Two qubits with XX coupling, and one mode with anisotropic coupling

With Pauli matrices X, Y, Z and an untruncated oscillator a, in units of a's quantum,
H = 1.5Z₁ + 3Z₂ + X₁X₂ + a†a + [(0.6X₁ − 0.3iY₁)a† + h.c.].
Bound the ground energy E from below, by sums of squares and by constraints on the ground state's moments.

Bounds are rounded outwards (lower ones down, upper ones up). Gaps and percentages come from the printed numbers, unless stated otherwise.

H is real and commutes with Z₁Z₂(−1)^(a†a). A Ritz state with up to 6 quanta gives E ≤ −4.64183518, which is S ≈ 0.0321 below the uncoupled level at −4.60977. Dropping the square A†A with A = 0.6X₁ − 0.3iY₁ + a leaves −0.45 + 1.14Z₁ + 3Z₂ + X₁X₂, so E ≥ −4.7091, a gap of 2.1 S.

Any other squares A†A may be dropped too, if what remains acts on the qubits alone. Letting A combine a, a† and qubit operators of the same symmetry gives −4.64237, closing 99% of that gap. Further terms in A, the best pair first, with the runners-up in brackets:
Z₁Z₂a and Z₁Z₂a†: −4.641905, 99.9% closed (in their place, the pair with Z₁a would reach about −4.641939 and that with Y₁Y₂a −4.642080).

Allowing every A that is linear in the oscillator is the same as minimizing ⟨H⟩ over moments of degree 2 with all ⟨A†A⟩ ≥ 0, and gives −4.641905. An eigenstate also has ⟨[H, O]⟩ = 0, which that optimum violates. Of the most violated cases, these four gain most, with shares from unrounded bounds:
[H, X₁a] = −0.6 − 0.3Z₁ − X₁a + 3iY₁a + 0.6(Z₁a² − Z₁a†a) has the mean 4.3e-4. Imposed alone, it closes under 1% of what is left.
[H, iY₁Z₂a] = −0.3Z₂ − 0.6Z₁Z₂ + 3X₁Z₂a − iY₁Z₂a − 1.2(Z₁Z₂a² + Z₁Z₂a†a) has the mean −4.5e-4. Imposed alone, it closes under 1% of what is left.
[H, X₂a] = −0.6X₁X₂ + 0.3iY₁X₂ − X₂a + 6iY₂a has the mean −4.3e-4. Imposed alone, it closes under 1% of what is left.
[H, iZ₁Y₂a] = 0.3iX₁Y₂ + 0.6Y₁Y₂ + 6Z₁X₂a − iZ₁Y₂a − 0.6i(X₁Y₂a² − X₁Y₂a†a) + 1.2(Y₁Y₂a² + Y₁Y₂a†a) has the mean 4.2e-4. Imposed alone, it closes under 1% of what is left.
A ground state has ⟨O†[H, O]⟩ ≥ 0 as well, since O cannot lower its energy. One case limits the fourth moment:
O = a²: ⟨1.2X₁a†²a − 0.6iY₁a†²a + 2a†²a²⟩ ≤ 0.

In the table O runs over the products whose commutator fits the degree, and ⟨Oᵢ†[H, Oⱼ]⟩ is a positive matrix.
constraints | moments | lower bound | gap/S | time
degree 2: squares | 27 | −4.641905 | 0.0022 | 10 ms
and [H, O] | 27 | −4.641868 | 0.0010 | 20 ms
and O†[H, O] | 27 | −4.641857 | 6.8e-4 | 50 ms
degree 4: squares alone | 65 | −4.641905 | 0.0022 | 70 ms
and O†[H, O] for O = a² | 65 | −4.64183532 | 4.4e-6 | 40 ms
and [H, O] | 65 | −4.64183526 | 2.5e-6 | 40 ms
and O†[H, O] | 65 | −4.64183520* | 6.2e-7 | 0.1 s
*Proved, but the solver was too inaccurate to tell whether these constraints give more.
Squares of degree 4 alone gain nothing, as their quartic terms cannot cancel. The solver's residuals are bounded with the ground state's ‖aᵏψ‖ ≤ 0.9ᵏ, which follows from taking those powers for O. Maximizing ⟨H⟩ under the last row's constraints gives E ≤ −4.6418351 with no trial state.

With ⟨H⟩ held below the Ritz bound, the sixth row encloses these moments of the equal mixture of ground states:
moment | first row's optimum (uncertified) | proved
⟨Z₁⟩ | −0.956 | [−0.9563, −0.9562]
⟨Z₂⟩ | −0.974 | [−0.9739, −0.9738]
⟨X₁X₂⟩ | −0.225 | [−0.2248, −0.2247]
⟨X₁a⟩ | −0.110 | [−0.1091, −0.1090]
⟨iY₁a⟩ | 0.086 | [0.0853, 0.0854]
⟨a²⟩ | 0.091 | [0.0910, 0.0911]
⟨a†a⟩ | 0.019 | [0.0184, 0.0185]